A donor with mass ratio 0.25, m = 1, odd in z: a lower bound from the local energy, built term by term

An electron moves at distance r from a charge 1 fixed at the origin, and at distance ρ from the z axis. Its mass is 0.25 along z and 1 across, so throughout, the z terms of ∇² and of products of gradients are divided by 0.25. E is the lowest level with angular momentum 1 about the z axis that is odd in z. In the crystal's effective atomic units
  H = −∇²/2 + V, with V = −1/r.
A large variational calculation gives E ≈ −0.0279281 (computed), and the continuum for this symmetry starts at 0. The task is to prove a lower bound without a basis set.

The configurations are 0 ≤ ρ ≤ r. The lowest state is unique and has no nodes beyond those that its symmetry forces, so it is χ times a function of r and ρ, where χ = (x + iy)z. As ∇²χ = 0, ∇²(χf) = χΔf, where Δf = ∇²f + 2∇χ·∇f/χ. Then
  |∇r|² = 4 − 3ρ²/r², |∇ρ|² = 1, ∇r·∇ρ = ρ/r, Δr = 12/r + 3ρ²/r³, Δρ = 3/ρ.

The local energy of φ = χ exp(−S) is
  W = Hφ/φ = V + ΔS/2 − |∇S|²/2.
For any state ψ of this form, integration by parts gives ⟨ψ|H − W|ψ⟩ = ∫|∇ψ − ψ∇φ/φ|²/2 ≥ 0, so E ≥ inf W (Barta's inequality). Here S must be finite inside the region. It may have cusps, but no kink across a surface, which would add a delta function to W. W is concave in the coefficients of S, so optimizing them is a convex problem with one constraint for each configuration, and only a few constraints are active. Adding a multiple of f to S changes W at the rate Δf/2 − ∇S·∇f. It can raise the best bound by at most its coefficient times the sum of these rates, weighted by the active constraints' Lagrange multipliers. Limits are for ε → 0⁺. Where W diverges, the constraint is that its leading coefficient is not negative, and the rates are those of that coefficient. The rates use the printed coefficients. Multipliers and optimized values are only computed. The multipliers add up to 1, apart from those where W diverges, and negligible ones are left out. “Proved” means that W ≥ the bound, with its denominators cleared, was verified rigorously for all configurations by Bernstein subdivision. Proved bounds are rounded down, and the gaps and their percentages come from the bounds and E as printed.

Start with S = αr, for which
  W = (6α − 1)/r + 3αρ²/(2r³) − 2α² + 3α²ρ²/(2r²).
With α = 0.167, E ≥ −0.056 is proved, which leaves a gap of 0.028 to the computed E.
At the optimum, the active constraints are:
  (1) r = 20, ρ = 0 (along the axis): W = −2α² + 0.3α − 0.05, multiplier 1
  (2) r = ε, ρ = 0 (at the origin, along the axis): εW → 6α − 1, multiplier 0.061
Constraint (1) lies on ρ = 0, where
  W = (6α − 1)/r − 2α².

Each new term comes from a scan of simple ones, with constants sized from the variational wave function. Every candidate in turn is added, with all the coefficients roughly optimized, and one is picked by how much of the gap it closes, with a penalty for a long Δf. The other candidates shown are sampled afterwards, favouring those that gain, but leaving out any that beat it or nearly tie. Pairs of the candidates shown are tried too, though some may be skipped. A pair is kept only if it looks clearly better than those tried that include the term picked and have no tiny coefficient. The search also tries dropping a term that it added earlier, or changing any constant in it. These tries are reported only when they are adopted.

Round 1. About 60 candidates are tried for a term βf, including these:
  f = ρ, Δf = 3/ρ. It makes εW → 3β/2 at r = 20 + ε, ρ = ε, so β ≥ 0.
  f = ln(30 + ρ), Δf = 3/(ρ(30 + ρ)) − 1/(30 + ρ)². It makes εW → β/20 at r = 20 + ε, ρ = ε, so β ≥ 0.
  f = ln(50 + ρ²), Δf = 8/(50 + ρ²) − 4ρ²/(50 + ρ²)².
  f = ρ²/(50 + ρ²), Δf = 20000/(50 + ρ²)³.
  f = ρ³/(20 + r), Δf = 15ρ/(20 + r) − 18ρ³/(r(20 + r)²) − 3ρ⁵/(r³(20 + r)²) − 6ρ⁵/(r²(20 + r)³) + 8ρ³/(20 + r)³. It makes ε²W → −2β² at r = 1/ε, ρ = 1/ε, so β = 0.
With all the coefficients optimized again:
  f | rates at (1), (2) | weighted sum | best β | bound
  ρ | +∞, +∞ | +∞ | 0.10 | −0.0340
  ln(30 + ρ) | +∞, +∞ | +∞ | 3.5 | −0.0322
  ln(50 + ρ²) | 0.08, 0 | 0.08 | no gain (meaning under about 1% of what is left to gain)
  ρ²/(50 + ρ²) | 0.08, 0 | 0.08 | no gain
Keep ln(30 + ρ), so that S = αr + β ln(30 + ρ).
With β = 3.4 and α = 0.12, E ≥ −0.0323 is proved, which leaves a gap of 0.0044.
At the optimum, the active constraint is:
  (1) r = 15.8, ρ = 8.9 (at 34° to the axis): multiplier 1

Round 2. About 60 candidates are tried for a term γf, including these:
  f = ρ²/(50 + ρ²).
  f = ln(10 + ρ), Δf = 3/(ρ(10 + ρ)) − 1/(10 + ρ)².
  f = ln(5 + ρ), Δf = 3/(ρ(5 + ρ)) − 1/(5 + ρ)².
  f = ρ², Δf = 8. It makes ε²W → −2γ² at r = 1/ε, ρ = 1/ε, so γ = 0.
  f = ln(2000 + r²), Δf = 32/(2000 + r²) − 16r²/(2000 + r²)² + 12ρ²/(2000 + r²)².
  f = ρ.
  f = ρ²/(5 + r), Δf = 8/(5 + r) − 16ρ²/(r(5 + r)²) − 3ρ⁴/(r³(5 + r)²) − 6ρ⁴/(r²(5 + r)³) + 8ρ²/(5 + r)³.
With all the coefficients optimized again:
  f | rate at (1) | best γ | bound
  ρ²/(50 + ρ²) | −0.0036 | −0.19 | −0.0317
  ln(10 + ρ) | −0.00068 | −0.70 | −0.0317
  ln(5 + ρ) | −0.0016 | −0.19 | −0.0319
  ln(2000 + r²) | 0.00098 | 0.25 | −0.0319
  ρ | 0.014 | 0.074 | −0.0313
  ρ²/(5 + r) | 0.064 | 0.040 | −0.0301
Keep ρ²/(5 + r), so that S = αr + β ln(30 + ρ) + γρ²/(5 + r).
With γ = 0.04, β = 2.6 and α = 0.1216, E ≥ −0.0302 is proved, which leaves a gap of 0.0023.
At the optimum, the active constraints are:
  (1) r = 12, ρ = 8.5 (at 45° to the axis): multiplier 0.57
  (2) r = 130, ρ = 30 (at 13° to the axis): multiplier 0.43
  (3) r = 1.4ε, ρ = ε (at the origin, at 46° to the axis): εW → 3315α/686 + β/20 − 5/7, multiplier 0.013

Round 3. About 60 candidates are tried for a term δf, including these:
  f = ρ⁴/(r³(5 + r)), Δf = 24ρ²/(r³(5 + r)) − 12ρ⁴/(r⁵(5 + r)) − 45ρ⁶/(r⁷(5 + r)) + 4ρ⁴/(r⁴(5 + r)²) − 21ρ⁶/(r⁶(5 + r)²) + 8ρ⁴/(r³(5 + r)³) − 6ρ⁶/(r⁵(5 + r)³).
  f = ln(20 + r), Δf = 12/(r(20 + r)) + 3ρ²/(r³(20 + r)) − 4/(20 + r)² + 3ρ²/(r²(20 + r)²).
  f = ρ⁴/(r³(50 + r)), Δf = 24ρ²/(r³(50 + r)) − 12ρ⁴/(r⁵(50 + r)) − 45ρ⁶/(r⁷(50 + r)) + 4ρ⁴/(r⁴(50 + r)²) − 21ρ⁶/(r⁶(50 + r)²) + 8ρ⁴/(r³(50 + r)³) − 6ρ⁶/(r⁵(50 + r)³).
  f = ρ⁴/(50 + r)⁴, Δf = 24ρ²/(50 + r)⁴ − 80ρ⁴/(r(50 + r)⁵) − 12ρ⁶/(r³(50 + r)⁵) − 60ρ⁶/(r²(50 + r)⁶) + 80ρ⁴/(50 + r)⁶.
  f = ρ²/(20 + r)², Δf = 8/(20 + r)² − 32ρ²/(r(20 + r)³) − 6ρ⁴/(r³(20 + r)³) − 18ρ⁴/(r²(20 + r)⁴) + 24ρ²/(20 + r)⁴.
With all the coefficients optimized again:
  f | rates at (1), (2), (3) | weighted sum | best δ | bound
  ρ⁴/(r³(5 + r)) | 0.011, 0.000043, 0.22 | 0.0091 | 0.011 | −0.02999
  ln(20 + r) | 0.0053, −0.0029, 0.24 | 0.0049 | 0.32 | −0.02928
  ρ⁴/(r³(50 + r)) | 0.0024, 0.000030, 0.022 | 0.0017 | 0.056 | −0.02999
  ρ⁴/(50 + r)⁴ | 0.000018, 0.0000089, 0 | 0.000014 | 12 | −0.02991
  ρ²/(20 + r)² | −0.00033, 0.00018, 0 | −0.00011 | −1.0 | −0.02998
Keep ln(20 + r), so that S = αr + β ln(30 + ρ) + γρ²/(5 + r) + δ ln(20 + r).
With δ = 0.3, γ = 0.053, β = 1.53 and α = 0.1185, E ≥ −0.0293 is proved, which leaves a gap of 0.0014.
At the optimum, the active constraints are:
  (1) r = 19.8, ρ = 9.7 (at 29° to the axis): multiplier 0.81
  (2) r = 14.7, ρ = 14.7 (perpendicular to the axis): multiplier 0.19
  (3) r = 1.8ε, ρ = ε (at the origin, at 34° to the axis): εW → 1745α/486 + β/20 + 349δ/1944 − 5/9, multiplier 0.0079
Constraint (2) lies on r = ρ, where
  W = (15α − 2)/(2ρ) + 15δ/(2ρ(20 + ρ)) − δ/(2(20 + ρ)²) + 3β/(2ρ(30 + ρ)) − β/(2(30 + ρ)²) + 4γ/(5 + ρ) − 19γρ/(2(5 + ρ)²) + γρ²/(5 + ρ)³ − (α + δ/(20 + ρ) + β/(30 + ρ) + 2γρ/(5 + ρ) − γρ²/(5 + ρ)²)²/2.

Round 4. About 55 candidates are tried for a term ηf, including these:
  f = r²/(200 + r²), Δf = 1600(800 + 3ρ²)/(200 + r²)³.
  f = ρ⁴/r³, Δf = 24ρ²/r³ − 12ρ⁴/r⁵ − 45ρ⁶/r⁷.
  f = ρ⁴/(5 + r)³, Δf = 24ρ²/(5 + r)³ − 60ρ⁴/(r(5 + r)⁴) − 9ρ⁶/(r³(5 + r)⁴) − 36ρ⁶/(r²(5 + r)⁵) + 48ρ⁴/(5 + r)⁵.
  f = ρ². It makes ε²W → −2η² at r = 1/ε, ρ = 1/ε, so η = 0.
  f = ρ³/(5 + r)², Δf = 15ρ/(5 + r)² − 36ρ³/(r(5 + r)³) − 6ρ⁵/(r³(5 + r)³) − 18ρ⁵/(r²(5 + r)⁴) + 24ρ³/(5 + r)⁴.
  f = ρ²/(50 + r), Δf = 8/(50 + r) − 16ρ²/(r(50 + r)²) − 3ρ⁴/(r³(50 + r)²) − 6ρ⁴/(r²(50 + r)³) + 8ρ²/(50 + r)³.
With all the coefficients optimized again:
  f | rates at (1), (2), (3) | weighted sum | best η | bound
  r²/(200 + r²) | −0.0055, 0.0089, 0 | −0.0028 | −0.044 | −0.02919
  ρ⁴/r³ | 0.12, −1.3, 1.4 | −0.14 | −0.0058 | −0.02889
  ρ⁴/(5 + r)³ | 0.053, −0.45, 0 | −0.043 | −0.017 | −0.02875
  ρ³/(5 + r)² | 0.073, −0.42, 0 | −0.021 | −0.031 | −0.02885
  ρ²/(50 + r) | 0.020, −0.056, 0 | 0.0056 | 0.034 | −0.02916
Some of their pairs, including the one that looked best, as ηf + ζg:
  f | g | best η, ζ | bound
  ρ⁴/r³ | ρ²/(50 + r) | −0.0055, −0.010 | −0.02888
  ρ⁴/r³ | ρ⁴/(5 + r)³ | 0.0027, −0.027 | −0.02873
  r²/(200 + r²) | ρ⁴/(5 + r)³ | −0.12, −0.019 | −0.02854
  r²/(200 + r²) | ρ³/(5 + r)² | −0.20, −0.038 | −0.02842
Keep r²/(200 + r²) and ρ³/(5 + r)², so that S = αr + β ln(30 + ρ) + γρ²/(5 + r) + δ ln(20 + r) + ηr²/(200 + r²) + ζρ³/(5 + r)².
With ζ = −0.04, η = −0.2, δ = 1.1, γ = 0.118, β = 0.05 and α = 0.1084, E ≥ −0.02843 is proved, which leaves a gap of 0.00050.
At the optimum, the active constraints are:
  (1) r = 14.2, ρ = 11.1 (at 51° to the axis): multiplier 0.58
  (2) r = 27.4, ρ = 8.6 (at 18° to the axis): multiplier 0.42
  (3) r = 1.3ε, ρ = 0.3ε (at the origin, at 13° to the axis): εW → 10275α/2197 + β/6 + 2055δ/8788 − 10/13, multiplier 0.00048

Round 5. The term ln(30 + ρ) now adds little, as the others alone can reach −0.02842.
Drop it, so that S = αr + γρ²/(5 + r) + δ ln(20 + r) + ηr²/(200 + r²) + ζρ³/(5 + r)².
With ζ = −0.042, η = −0.25, δ = 1.2, γ = 0.12 and α = 0.1069, E ≥ −0.02844 is proved, which leaves a gap of 0.00051.
At the optimum, the active constraints are:
  (1) r = 14.4, ρ = 11.1 (at 50° to the axis): multiplier 0.62
  (2) r = 29, ρ = 8 (at 16° to the axis): multiplier 0.38
  (3) r = ε, ρ = 0 (at the origin, along the axis): εW → 6α + 0.3δ − 1, multiplier 0.00025

Round 6. About 55 candidates are tried for a term βf, including these:
  f = r²/(500 + r²), Δf = 4000(2000 + 3ρ²)/(500 + r²)³.
  f = ln(200 + r²), Δf = 32/(200 + r²) − 16r²/(200 + r²)² + 12ρ²/(200 + r²)².
  f = ρ⁴/(r³(50 + r)).
  f = ρ²/(50 + r).
  f = ρ⁴/(r³(5 + r)).
  f = ρ². It makes ε²W → −2β² at r = 1/ε, ρ = 1/ε, so β = 0.
  f = ρ²/(20 + r)².
With all the coefficients optimized again:
  f | rates at (1), (2), (3) | weighted sum | best β | bound
  r²/(500 + r²) | 0.0043, −0.0059, 0 | 0.00042 | 0.19 | −0.02839
  ln(200 + r²) | 0.0113, −0.0171, 0 | 0.00051 | 0.11 | −0.02840
  ρ⁴/(r³(50 + r)) | 0.00046, 0.00041, 0 | 0.00044 | 0.096 | −0.02840
  ρ²/(50 + r) | −0.0080, 0.036, 0 | 0.0087 | 0.014 | −0.02834
  ρ⁴/(r³(5 + r)) | 0.0032, 0.0010, 0 | 0.0024 | 0.019 | −0.02839
  ρ²/(20 + r)² | −0.00124, 0.00145, 0 | −0.00022 | −1.2 | −0.02824
Keep ρ²/(20 + r)², so that S = αr + γρ²/(5 + r) + δ ln(20 + r) + ηr²/(200 + r²) + ζρ³/(5 + r)² + βρ²/(20 + r)².
With β = −1.2, ζ = −0.04, η = −0.26, δ = 1.2, γ = 0.1398 and α = 0.1071, E ≥ −0.02825 is proved, which leaves a gap of 0.00032.
At the optimum, the active constraints are:
  (1) r = 21.6, ρ = 16 (at 48° to the axis): multiplier 0.6
  (2) r = 28, ρ = 10 (at 21° to the axis): multiplier 0.22
  (3) r = 7.1, ρ = 2.2 (at 18° to the axis): multiplier 0.1
  (4) r = 14.7, ρ = 12.1 (at 55° to the axis): multiplier 0.08
  (5) r = ε, ρ = 0 (at the origin, along the axis): εW → 6α + 0.3δ − 1, multiplier 0.0012

Round 7. Try other constants in the term ln(20 + r), written as ln(k + r):
  k = 3: −0.02852
  k = 10: −0.02818
Keep k = 10, so that S = αr + γρ²/(5 + r) + δ ln(10 + r) + ηr²/(200 + r²) + ζρ³/(5 + r)² + βρ²/(20 + r)².
With β = −1.6, ζ = −0.039, η = −0.15, δ = 0.49, γ = 0.14525 and α = 0.11823, E ≥ −0.0282 is proved, which leaves a gap of 0.00027.
At the optimum, the active constraints are:
  (1) r = 21.3, ρ = 15.9 (at 48° to the axis): multiplier 0.64
  (2) r = 34, ρ = 10 (at 17° to the axis): multiplier 0.16
  (3) r = 8, ρ = 2.7 (at 20° to the axis): multiplier 0.14
  (4) r = 17.1, ρ = 13.3 (at 51° to the axis): multiplier 0.06
  (5) r = ε, ρ = 0 (at the origin, along the axis): εW → 6α + 3δ/5 − 1, multiplier 0.0011

Round 8. About 55 candidates are tried for a term κf, including these:
  f = ρ²/(50 + r)², Δf = 8/(50 + r)² − 32ρ²/(r(50 + r)³) − 6ρ⁴/(r³(50 + r)³) − 18ρ⁴/(r²(50 + r)⁴) + 24ρ²/(50 + r)⁴.
  f = ρ²/(50 + ρ²).
  f = ρ. It makes εW → 3κ/2 at r = 20 + ε, ρ = ε, so κ ≥ 0.
  f = ρ⁴/r³.
  f = ρ²/(5 + r)², Δf = 8/(5 + r)² − 32ρ²/(r(5 + r)³) − 6ρ⁴/(r³(5 + r)³) − 18ρ⁴/(r²(5 + r)⁴) + 24ρ²/(5 + r)⁴.
With all the coefficients optimized again:
  f | rates at (1), (2), (3), (4), (5) | weighted sum | best κ | bound
  ρ²/(50 + r)² | −0.00041, 0.00041, 0.0010, −0.00039, 0 | −0.000080 | −0.60 | −0.028147
  ρ²/(50 + ρ²) | −0.0028, −0.0011, 0.046, −0.0039, 0 | 0.0042 | 0.013 | −0.028147
  ρ | −0.088, 0.058, 0.47, −0.072, +∞ | +∞ | 0.0031 | −0.028148
  ρ⁴/r³ | 0.043, 0.030, 0.16, 0.0010, 0 | 0.055 | 0.00090 | −0.028146
  ρ²/(5 + r)² | −0.0014, 0.0027, 0.020, −0.0038, 0 | 0.0021 | 0.043 | −0.028128
Keep ρ²/(5 + r)², so that S = αr + γρ²/(5 + r) + δ ln(10 + r) + ηr²/(200 + r²) + ζρ³/(5 + r)² + βρ²/(20 + r)² + κρ²/(5 + r)².
With κ = 0.04, β = −2.06, ζ = −0.039, η = −0.14, δ = 0.491, γ = 0.1503 and α = 0.1176, E ≥ −0.028133 is proved, which leaves a gap of 0.00020.

In all, S = 0.1176r + 0.1503ρ²/(5 + r) + 0.491 ln(10 + r) − 0.14r²/(200 + r²) − 0.039ρ³/(5 + r)² − 2.06ρ²/(20 + r)² + 0.04ρ²/(5 + r)²
gives E ≥ −0.028133. The gap is 0.73% of the first one, and 0.73% of the binding energy. Optimized, all the terms give −0.02813, and leaving out one that was added earlier would give:
  without ρ²/(5 + r): −0.0300
  without ln(10 + r): −0.056
  without r²/(200 + r²): −0.02844
  without ρ³/(5 + r)²: −0.0330
  without ρ²/(20 + r)²: −0.02843